Three-index conditions on a few orbitals: the cyclopentadienyl anion (C₅H₅⁻) with C1–H1 at 2.2 Å, (10e, 10o)

The model geometry is planar D5h, with these bond lengths in Å: C1–C2, C1–C5, C2–C3, C3–C4, C4–C5 1.39; C1–H1, C2–H2, C3–H3, C4–H4, C5–H5 1.09. From there C1–H1 is set to 2.2 Å, the pieces moving rigidly. H is the Coulomb Hamiltonian of 10 electrons in the 10 natural orbitals of a ¹A₁ CASSCF/6-31G solution, with 13 inner orbitals (7 a₁, 1 b₁, 5 b₂) kept full. This finite model is defined by its integrals in double precision, and its lower bounds say nothing about the continuum.

Orbitals (C2v labels; main atomic weights):
1 (a₁): σ(C2–H2, C5–H5); H2/H5 1s 45%, C2/C5 2p 37%
2 (b₂): σ(C2–H2, C5–H5); H2/H5 1s 48%, C2/C5 2p 41%
3 (a₂): π(C2–C3, C4–C5); C2/C5 2p 71%, C3/C4 2p 28%
4 (b₁): π(C1–C2, C1–C5); C1 2p 58%, C2/C5 2p 35%
5 (a₁): σ(C1–H1); H1 1s 57%, C1 2p 32%
6 (a₁): σ*(C1–H1); H1 1s 42%, C1 2p 41%
7 (b₁): π*(C1–C2, C1–C5); C2/C5 2p 51%, C1 2p 42%
8 (a₂): π*(C–C); C3/C4 2p 62%, C2/C5 2p 29%
9 (a₁): σ*(C2–H2, C5–H5); H2/H5 1s 53%, C2/C5 2p 24%
10 (b₂): σ*(C2–H2, C5–H5); H2/H5 1s 51%, C2/C5 2p 31%

The determinant Φ with occupations |2222200000⟩ lies at −191.9278 hartree. E is H's lowest singlet eigenvalue, in millihartree (mEh) from there, and −E will be called the correlation energy. On which orbitals must T1 and T2′ be imposed to mend the DQG lower bound?

Energy bounds are rounded outwards (lower ones down, upper ones up). The gaps and percentages that follow come from the printed numbers.

⟨H⟩ is linear in the one- and two-electron density matrices (the moments), so its minimum under conditions that every state obeys is a lower bound, here certified in interval arithmetic. The minimizing moments are called the optimum. With annihilators a, occupations n = a†a and their total N, ⟨B†B⟩ ≥ 0 for any linear combination B of monomials aa (D), a†a† (Q) or a†a (G). For aaa (T1) or a†aa (T2), the three-electron terms cancel in ⟨B†B + BB†⟩ ≥ 0. T2′ is ⟨B†B + CC†⟩ ≥ 0, where C is of type a†aa and B adds single annihilators to it. The moments are spin-invariant, and obey the sum rules ⟨X(N − 10)⟩ = ⟨XS_z⟩ = 0 for X = 1 or a†a.

Full CI (4,956 ¹A₁ functions) gives a state Ψ with the leading weights |2222200000⟩ 0.814, |2222020000⟩ 0.115, |2220202000⟩ 0.012, |2211201100⟩ 0.010, |2202200200⟩ 0.0072, |1122200011⟩ 0.0068 and occupations 1.980, 1.980, 1.956, 1.946, 1.746, 0.255, 0.063, 0.034, 0.020, 0.020. Ψ proves E ≤ −144.399 and is numerically exact, so a lower bound's gap to that is its own slack. DQG gives E ≥ −160.11 in 1 s, a gap of 15.711 mEh, or 11% of the correlation energy.

Restricted to k orbitals, T1 and T2′ are matrices with one row for each operator, or k(2k² − k + 1) spin-adapted rows. The DQG optimum, with (uncertified) occupations 1.977, 1.977, 1.936, 1.930, 1.745, 0.270, 0.073, 0.047, 0.023, 0.023, violates them by over 10⁻⁵ on 14 of the 45 pairs, 100 of the 120 triples and 208 of the 210 quadruples of orbitals. An eigenvalue is the least value of a condition's mean square over B with coefficients of norm 1. Each line below adds the conditions on one of the most violated sets to DQG, or on all sets of a size at once, as separate matrices.
orbitals | rows | lowest eigenvalue | E ≥ | DQG gap closed
{5,8} | 14 | −0.0067 | −160.05 | 0.4%
{1,5} | 14 | −0.0033 | −160.11 | 0%
{5,6,8} | 48 | −0.0080 | −159.88 | 1.5%
{3,5,8} | 48 | −0.0079 | −160.01 | 0.6%
{1,5,8} | 48 | −0.0069 | −160.05 | 0.4%
{3,5,6,8} | 116 | −0.013 | −159.59 | 3.3%
{4,5,6,7} | 116 | −0.011 | −157.94 | 14%
{4,5,6,8} | 116 | −0.010 | −159.66 | 2.9%
{3,4,7,8} | 116 | −0.0096 | −159.19 | 5.9%
all pairs | 630 | – | −159.91 | 1.3%
all triples | 5760 | – | −158.88 | 7.8%

Now grow the best of those quadruples, 4 [π(C1–C2, C1–C5)], 5 [σ(C1–H1)], 6 [σ*(C1–H1)] and 7 [π*(C1–C2, C1–C5)], by adding each time the orbital that exposes the lowest eigenvalue. The DQG optimum violates T1 on the set. For B = a₆↓a₆↑a₅↑ (braces are anticommutators), {B†, B} = n₅↑n₆↑n₆↓ + (1−n₅↑)(1−n₆↑)(1−n₆↓) = 1 − n₅↑ − n₆↑ − n₆↓ + n₅↑n₆↑ + n₅↑n₆↓ + n₆↑n₆↓ has the rounded mean 0.000 in Ψ, but −0.003 in that optimum.
The DQG optimum violates T2′ on the set. Take B₁ = a†₅↓a₆↓a₄↑ and B₂ = a†₅↓a₇↓a₅↑.
rounded mean of | Ψ | DQG
{B₁†, B₁} = n₄↑(1−n₅↓)n₆↓ + (1−n₄↑)n₅↓(1−n₆↓) = n₅↓ − n₄↑n₅↓ + n₄↑n₆↓ − n₅↓n₆↓ | 0.1396 | 0.1284
{B₂†, B₂} = n₅↑(1−n₅↓)n₇↓ + (1−n₅↑)n₅↓(1−n₇↓) | 0.0037 | 0.0020
{B₁†, B₂} = [(1−n₅↓) + n₅↓]a†₄↑a†₆↓a₇↓a₅↑ = a†₄↑a†₆↓a₇↓a₅↑ | 0.0185 | 0.0286
In the last column the cross term's size exceeds the Cauchy–Schwarz limit √(0.1284×0.0020) = 0.0160. For B = B₁ − 3B₂, ⟨B†B + BB†⟩ = 0.1284 + 9×0.0020 − 6×0.0286 = −0.0252, against 0.0619 in Ψ. With 116 rows on {4,5,6,7} (0.6 s), E ≥ −157.94: 14% of the DQG gap is closed.

Adding orbital 1, 2, 3, 8, 9 or 10 would expose an eigenvalue of −0.0079, −0.0042, −0.014, −0.0088, −0.0059 or −0.0043, so 3 [π(C2–C3, C4–C5)] is next. The previous optimum violates T1 on the enlarged set. For B = a₇↑a₄↓a₃↑, {B†, B} = n₃↑n₄↓n₇↑ + (1−n₃↑)(1−n₄↓)(1−n₇↑) = 1 − n₃↑ − n₄↓ − n₇↑ + n₃↑n₄↓ + n₃↑n₇↑ + n₄↓n₇↑ has the mean 0.0037 in Ψ, but −0.0016 in that optimum.
The previous optimum violates T2′ on the enlarged set. Take B₁ = a†₆↓a₄↑a₃↑ and B₂ = a†₅↓a₇↑a₃↑.
rounded mean of | Ψ | optimum
{B₁†, B₁} = n₃↑n₄↑(1−n₆↓) + (1−n₃↑)(1−n₄↑)n₆↓ = n₆↓ + n₃↑n₄↑ − n₃↑n₆↓ − n₄↑n₆↓ | 0.834 | 0.842
{B₂†, B₂} = n₃↑(1−n₅↓)n₇↑ + (1−n₃↑)n₅↓(1−n₇↑) | 0.013 | 0.001
{B₁†, B₂} = [n₃↑ + (1−n₃↑)]a†₄↑a†₅↓a₇↑a₆↓ = a†₄↑a†₅↓a₇↑a₆↓ | −0.041 | −0.060
In the last column the cross term's size exceeds the Cauchy–Schwarz limit √(0.842×0.001) = 0.029. For B = B₁ + 10B₂, ⟨B†B + BB†⟩ = 0.842 + 100×0.001 − 20×0.060 = −0.258, against 1.314 in Ψ. With 230 rows on {3,4,5,6,7} (1.3 s), E ≥ −156.80: 21% of the DQG gap is closed.

Adding orbital 1, 2, 8, 9 or 10 would expose an eigenvalue of −0.0089, −0.0044, −0.0090, −0.0074 or −0.0029, so 8 [π*(C–C)] is next. The previous optimum violates T1 on the enlarged set. For B = a₈↑a₄↑a₃↓, {B†, B} = n₃↓n₄↑n₈↑ + (1−n₃↓)(1−n₄↑)(1−n₈↑) = 1 − n₃↓ − n₄↑ − n₈↑ + n₃↓n₄↑ + n₃↓n₈↑ + n₄↑n₈↑ has the mean 0.0020 in Ψ, but −0.0017 in that optimum.
The previous optimum violates T2′ on the enlarged set. Take B₁ = a†₆↓a₈↑a₅↑, B₂ = a†₇↓a₈↑a₄↑ and B₃ = a†₈↓a₈↑a₃↑.
rounded mean of | Ψ | optimum
{B₁†, B₁} = n₅↑(1−n₆↓)n₈↑ + (1−n₅↑)n₆↓(1−n₈↑) = n₆↓ − n₅↑n₆↓ + n₅↑n₈↑ − n₆↓n₈↑ | 0.1372 | 0.1381
{B₂†, B₂} = n₄↑(1−n₇↓)n₈↑ + (1−n₄↑)n₇↓(1−n₈↑) | 0.0262 | 0.0243
{B₃†, B₃} = n₃↑n₈↑(1−n₈↓) + (1−n₃↑)(1−n₈↑)n₈↓ | 0.0090 | 0.0077
{B₁†, B₂} = −[n₈↑ + (1−n₈↑)]a†₅↑a†₇↓a₆↓a₄↑ = −a†₅↑a†₇↓a₆↓a₄↑ | −0.0185 | −0.0253
{B₁†, B₃} = −[n₈↑ + (1−n₈↑)]a†₅↑a†₈↓a₆↓a₃↑ = −a†₅↑a†₈↓a₆↓a₃↑ | 0.0045 | −0.0080
{B₂†, B₃} = −[n₈↑ + (1−n₈↑)]a†₄↑a†₈↓a₇↓a₃↑ = −a†₄↑a†₈↓a₇↓a₃↑ | −0.0138 | −0.0147
For B = B₁ + 3B₂ + 4B₃, the last column gives ⟨B†B + BB†⟩ = 0.1381 + 9×0.0243 + 16×0.0077 − 6×0.0253 − 8×0.0080 − 24×0.0147 = −0.0886, against 0.1108 in Ψ. With 402 rows on {3,4,5,6,7,8} (1.1 s), E ≥ −154.89: 33% of the DQG gap is closed.

Adding orbital 1, 2, 9 or 10 would expose an eigenvalue of −0.0089, −0.0068, −0.011 or −0.0061, so 9 [σ*(C2–H2, C5–H5)] is next. With 644 rows on {3,4,5,6,7,8,9} (1.4 s), E ≥ −154.31: 37% of the DQG gap is closed.

Adding orbital 1, 2 or 10 would expose an eigenvalue of −0.011, −0.0084 or −0.0081, so 1 [σ(C2–H2, C5–H5)] is next. With 968 rows on {1,3,4,5,6,7,8,9} (2.8 s), E ≥ −153.18: 44% of the DQG gap is closed.

Adding orbital 2 or 10 would expose an eigenvalue of −0.0096 or −0.0088, so 2 [σ(C2–H2, C5–H5)] is next. With 1,386 rows on {1,2,3,4,5,6,7,8,9} (6.1 s), E ≥ −150.62: 60% of the DQG gap is closed.

Orbital 10 [σ*(C2–H2, C5–H5)] comes last. With 1,910 rows on {1,2,3,4,5,6,7,8,9,10} (13 s), E ≥ −144.903: 97% of the DQG gap is closed, and 0.504 mEh (0.35% of the correlation energy) is left.

So 9 of the 10 orbitals, with 73% of the rows, bring 62% of what all 10 gain.